Enclosing the natural occupation numbers of triplet nitroxyl

Nitroxyl, HNO, lies in the yz plane, with z pointing from N to O and H on the +y side. It has N–H = 1.04 Å, N–O = 1.22 Å and ∠HNO = 120°. Ĥ is the Coulomb Hamiltonian of 12 electrons (4 more are frozen) in 9 orbitals: 3a′² 4a′² 5a′² 1a″² 6a′² 7a′¹ 2a″¹ of Hartree–Fock (ROHF) in cc-pVDZ, and the 2 virtual combinations closest to the STO-3G space. Its rounded integrals define a finite-basis problem, not the continuum one. Energies are in mEh, with totals counted from E(ROHF) = −129.787 Eh. The spin-averaged Fock levels are 3a′ −1500 (61% on O), 4a′ −984 (48% on N), 5a′ −714 (53% on O), 1a″ −628 (75% on O), 6a′ −599 (65% on N), 7a′ −188 (71% on O), 2a″ −114 (76% on N), 8a′ 532 (55% on H) and 9a′ 745 (55% on N). Percentages are uncertified weights of orbitals on atoms and, below, of vectors in excitations i → a of the ROHF determinant (only the largest are listed).

ψ is the lowest of 1722 ³A″ states (in Cs), and n₁ ≥ … ≥ n₉ are the eigenvalues of its spin-summed one-electron density matrix. Given sharp floors L under its energy and β under the next level, bound them from the energies E and occupations of trial states φ: configuration interaction truncated by excitation rank. Bounds are rounded outwards. Widths are taken from the printed bounds; other table entries, intermediate steps and diagnostics use unrounded values.

As an exception, sums of occupations come from their rounded bounds. The margin (±) from Weyl's inequality is rounded up.

The second ³A″ level (67% 6a′ → 7a′), rounded down, is β = 104. A verified Cholesky factorization of Ĥ − β plus a rank-one term proves that only ψ lies below it (this step needs the whole matrix, and is not timed below). A converged Temple bound gives L ≈ −96.88048. By Eckart, the angle between φ and ψ has sin²θ ≤ (E − L)/(β − L). Half of any orbital's occupation is a probability, sin²α, and no measurement separates two states by more than their angle, so α moves by at most θ. By min–max this holds for each n_k.

CISDTQ lies 0.051810 above L, so θ ≤ arcsin √(0.051810/200.880) ≈ 0.01607. Its n₈ = 0.0341 has α = 0.1309, so ψ's lies between 2 sin²(0.1309 − θ) and 2 sin²(0.1309 + θ), in [0.026, 0.043]. Its n₅ = 1.9620 has α = 1.4326, so ψ's lies between 2 sin²(1.4326 − θ) and 2 sin²(1.4326 + θ), in [1.952, 1.971]. Weyl's inequality with the trace distance gives only n₈ = 0.0341 ± 0.0322. The last column divides by the uncertified true n₈ = 0.0341.
φ | dimension | ms to find φ | E − L | θ ≤ | true θ (uncertified) | n₅ of φ | of ψ | n₈ of φ | of ψ | width/n₈
ROHF | 1 | <0.1 | 96.9 | 0.768 | 0.31 | 2 | [1.035, 2] | 0 | [0, 0.965] | 28
CIS | 32 | 0.2 | 91.0 | 0.739 | 0.30 | 1.9970 | [1.016, 2] | 0.0036 | [0, 0.991] | 29
CISD | 250 | 3 | 4.84 | 0.156 | 0.053 | 1.9668 | [1.841, 2] | 0.0301 | [0, 0.152] | 4.5
CISDT | 824 | 53 | 3.20 | 0.127 | 0.037 | 1.9660 | [1.870, 2] | 0.0315 | [0, 0.125] | 3.7
CISDTQ | 1449 | 270 | 0.0518 | 0.0161 | 0.0036 | 1.9620 | [1.952, 1.971] | 0.0341 | [0.026, 0.043] | 0.50
CISDTQ5 | 1698 | 430 | 0.0194 | 0.00984 | 0.0020 | 1.9620 | [1.956, 1.968] | 0.0341 | [0.029, 0.040] | 0.32

With CISDTQ5's θ ≤ 0.00984:
occupation | φ's natural orbital | in φ | α | in ψ
n₁ | 66% 3a′ | 1.9983 | 1.5416 | [1.9969, 1.9993]
n₂ | 75% 4a′ | 1.9870 | 1.4902 | [1.9836, 1.9901]
n₃ | 98% 1a″ | 1.9694 | 1.4469 | [1.9644, 1.9741]
n₄ | 79% 5a′ | 1.9682 | 1.4444 | [1.9631, 1.9730]
n₅ | 88% 6a′ | 1.9620 | 1.4325 | [1.956, 1.968]
n₆ | 98% 2a″ | 1.0296 | 0.8002 | [1.009, 1.050]
n₇ | 97% 7a′ | 1.0277 | 0.7992 | [1.008, 1.048]
n₈ | 79% 9a′ | 0.0341 | 0.1310 | [0.029, 0.040]
n₉ | 79% 8a′ | 0.0236 | 0.1089 | [0.0195, 0.0281]

The weak occupations, from n₈ on, add up to [0.048, 0.069], while 12 less the others gives [0.00, 0.12]. Between 0.02 and 1.98, a common rule for choosing active orbitals, lie n₃ to n₈, and n₉ remains undecided. Lowering L by 0.1 would widen n₈ to [0.022, 0.048], by 1 to [0.007, 0.081] and by 10 to [0, 0.237].

Varying ∠HNO, with new orbitals, CISDTQ5 gives:
∠HNO | E − L | β − L | θ ≤ | n₅ of φ | of ψ | n₈ of φ | of ψ
90° | 0.0138 | 208 | 0.00816 | 1.9644 (5a′) | [1.9600, 1.9687] | 0.0348 (9a′) | [0.0306, 0.0392]
120° | 0.0194 | 201 | 0.00984 | 1.9620 (6a′) | [1.956, 1.968] | 0.0341 (9a′) | [0.029, 0.040]
140° | 0.0184 | 218 | 0.00917 | 1.9637 (6a′) | [1.9586, 1.9685] | 0.0379 (8a′) | [0.033, 0.044]
160° | 0.0174 | 236 | 0.00860 | 1.9645 (6a′) | [1.9597, 1.9689] | 0.0422 (8a′) | [0.0374, 0.0474]